Bazley's matrices for the lowest Dᵉ state of two particles of masses 2 and 1 around a charge 2

In the continuum, with a fixed nucleus, in units of 1/2 bohr and 4 hartree,
H = p₁²/4 + p₂²/2 − 1/r₁ − 1/r₂ + 1/(2r₁₂).
Bound E, the bottom of the spectrum with L = 2 and even parity.

Final and intermediate bounds are rounded outwards (lower ones down, upper ones up), with their coefficients rounded in the safe direction. Gaps come from the printed bounds.

1. No repulsion. The lowest Dᵉ levels Eₖ are −19/18 (1s3d), −33/32 (1s4d), −51/50 (1s5d) and −73/72 (1s6d), with the continuum at −1, so E ≥ −1.05556. The radial functions, before normalizing, are
1s of particle 1: e^(−2r); 3d of particle 2: r²e^(−r/3); 4d of particle 2: (12r² − r³)e^(−r/4); 5d of particle 2: (525r² − 70r³ + 2r⁴)e^(−r/5).

2. The matrix B of r₁₂. With x < y the two radii, r₁₂'s Legendre series contains (x²/(3y) + y)P₀. Call the radial integrals Dₖ. For example, particle 1's 1s cloud, spherically averaged, lies at a mean distance r + 1/(4r) − (1/(4r) + 1/4)e^(−4r) from a point at radius r.
B₁₁ = D₀ ≈ 10.5278
B₁₂ = D₀ ≈ −3.37650
B₂₂ = D₀ ≈ 21.0156
B₁₃ = D₀ ≈ −1.32354
B₂₃ = D₀ ≈ −6.17078
B₃₃ = D₀ ≈ 34.5100

3. Projecting the repulsion. On any span of these states, 1/(2r₁₂) ≥ B⁻¹/2 by Cauchy–Schwarz, while states outside it keep at least the next bare level. With 1s3d alone, B₁₁ ≤ 10.528 gives E ≥ min(−19/18 + 1/(2·10.528), −33/32) = −1.03125.
For more states, let M = 2B + diag(1/(Eₖ − e)). By Sylvester's law of inertia, the projected operator has as many levels below e as there are Eₖ < e, less the number of M's negative pivots. Each M below comes from the rounded B, and its pivots have the same signs with the exact B.
With 1s4d added, at e = −1.02, above two bare levels, M ≈ [−7.0694, −6.75300; −6.75300, −46.8577] has pivots −7.07, −40.4. So E ≥ −1.02, where the unprojected 1s5d stops it.
With 1s5d added, at e = −1.01395, above three bare levels, M ≈ [−2.9797, −6.75300, −2.64708; −6.75300, −15.7723, −12.34156; −2.64708, −12.34156, −96.2693] has pivots −2.98, −0.47, −7.92. So E ≥ −1.01395.

4. A trial state. Couple the orbitals e^(−12r) (s) and r²e^(−r) (d), which have ⟨p²⟩ = 144 and 1, and ⟨1/r⟩ = 12 and 1/3.
The first has the potential 1/r − (1/r + 12)e^(−24r), which over the second's radial density (8r⁶/45)e^(−2r) gives F⁰ ≈ 1/3 − 0.000000069 − 0.00000019 ≈ 0.333333.
Multiplying the exponents by t gives ⟨H⟩ ≤ 36.5t² − 12.16666t, whose minimum at t ≈ 0.1667 proves E ≤ −1.01388.

Result: −1.01395 ≤ E ≤ −1.01388. Relative to the trial energy's rise above step 1, 0.04168, the gaps are 41.7% (one state), 14.7% (two states) and 0.17% (three states). Removing the outer particle within this sector takes between 0.05552 and 0.0558 hartrees.

Second case. With a fixed nucleus, in units of 1/3 bohr and 9 hartree,
H = p₁²/4 + p₂²/2 − 1/r₁ − 1/r₂ + 1/(3r₁₂).

1. No repulsion. As in the last case.

2. The matrix B of r₁₂. As in the last case.

3. Projecting the repulsion. On any span of these states, 1/(3r₁₂) ≥ B⁻¹/3 by Cauchy–Schwarz, while states outside it keep at least the next bare level. With 1s3d alone, B₁₁ ≤ 10.528 gives E ≥ min(−19/18 + 1/(3·10.528), −33/32) = −1.03125.
For more states, let M = 3B + diag(1/(Eₖ − e)).
With 1s4d added, at e = −1.02494, above two bare levels, M ≈ [−1.0797, −10.12950; −10.12950, −95.4318] has pivots −1.08, −0.40. So E ≥ −1.02494.
With 1s5d added, at e = −1.02494, above two bare levels, M ≈ [−1.0797, −10.12950, −3.97062; −10.12950, −95.4318, −18.51234; −3.97062, −18.51234, 305.9591] has pivots −1.08, −0.40, 1200. So E ≥ −1.02494.
Likewise, at e = −1.01403, above three bare levels, M ≈ [7.5018, −10.12950, −3.97062; −10.12950, 4.9748, −18.51234; −3.97062, −18.51234, −63.9742] has pivots 7.50, −8.70, −0.58, so the second Dᵉ level is at least −1.01403.

4. A trial state. Couple the orbitals e^(−9r) (s) and r²e^(−r) (d), which have ⟨p²⟩ = 81 and 1, and ⟨1/r⟩ = 9 and 1/3.
The first has the potential 1/r − (1/r + 9)e^(−18r), which over the second's radial density (8r⁶/45)e^(−2r) gives F⁰ ≈ 1/3 − 0.00000033 − 0.0000009 ≈ 0.333332.
Multiplying the exponents by t gives ⟨H⟩ ≤ 20.75t² − 9.222222t, whose minimum at t ≈ 0.2222 proves E ≤ −1.02469.

Result: −1.02494 ≤ E ≤ −1.02469. Relative to the trial energy's rise above step 1, 0.03087, the gaps are 21.3% (one state), 0.81% (two states) and 0.81% (three states). Removing the outer particle within this sector takes between 0.2222 and 0.2245 hartrees.

Third case. With a fixed nucleus, in units of 1/4 bohr and 16 hartree,
H = p₁²/4 + p₂²/2 − 1/r₁ − 1/r₂ + 1/(4r₁₂).

1. No repulsion. As in the last case.

2. The matrix B of r₁₂. As in the last case.

3. Projecting the repulsion. On any span of these states, 1/(4r₁₂) ≥ B⁻¹/4 by Cauchy–Schwarz, while states outside it keep at least the next bare level. With 1s3d alone, B₁₁ ≤ 10.528 gives E ≥ min(−19/18 + 1/(4·10.528), −33/32) ≥ −1.03181.
For more states, let M = 4B + diag(1/(Eₖ − e)).
With 1s4d added, at e = −1.03177, above one bare level, M ≈ [0.0689, −13.50600; −13.50600, 2007.1393] has pivots 0.069, −640. So E ≥ −1.03177.
With 1s5d added, at e = −1.03170, above one bare level, M ≈ [0.1922, −13.50600, −5.29416; −13.50600, 2306.2846, −24.68312; −5.29416, −24.68312, 223.5101] has pivots 0.19, 1357, −38.3. So E ≥ −1.03170.
Likewise, at e = −1.01790, above three bare levels, M ≈ [15.5547, −13.50600, −5.29416; −13.50600, 9.1560, −24.68312; −5.29416, −24.68312, −338.1505] has pivots 15.6, −2.57, −6.51, so the second Dᵉ level is at least −1.01790.

4. A trial state. Couple the orbitals e^(−8r) (s) and r²e^(−r) (d), which have ⟨p²⟩ = 64 and 1, and ⟨1/r⟩ = 8 and 1/3.
The first has the potential 1/r − (1/r + 8)e^(−16r), which over the second's radial density (8r⁶/45)e^(−2r) gives F⁰ ≈ 1/3 − 0.00000063 − 0.0000017 ≈ 0.333331.
Multiplying the exponents by t gives ⟨H⟩ ≤ 16.5t² − 8.250000t, whose minimum at t ≈ 0.2500 proves E ≤ −1.03125.

Result: −1.0317 ≤ E ≤ −1.03125. Relative to the trial energy's rise above step 1, 0.02431, the gaps are 2.3% (one state), 2.1% (two states) and 1.9% (three states). Removing the outer particle within this sector takes between 0.5 and 0.5072 hartrees.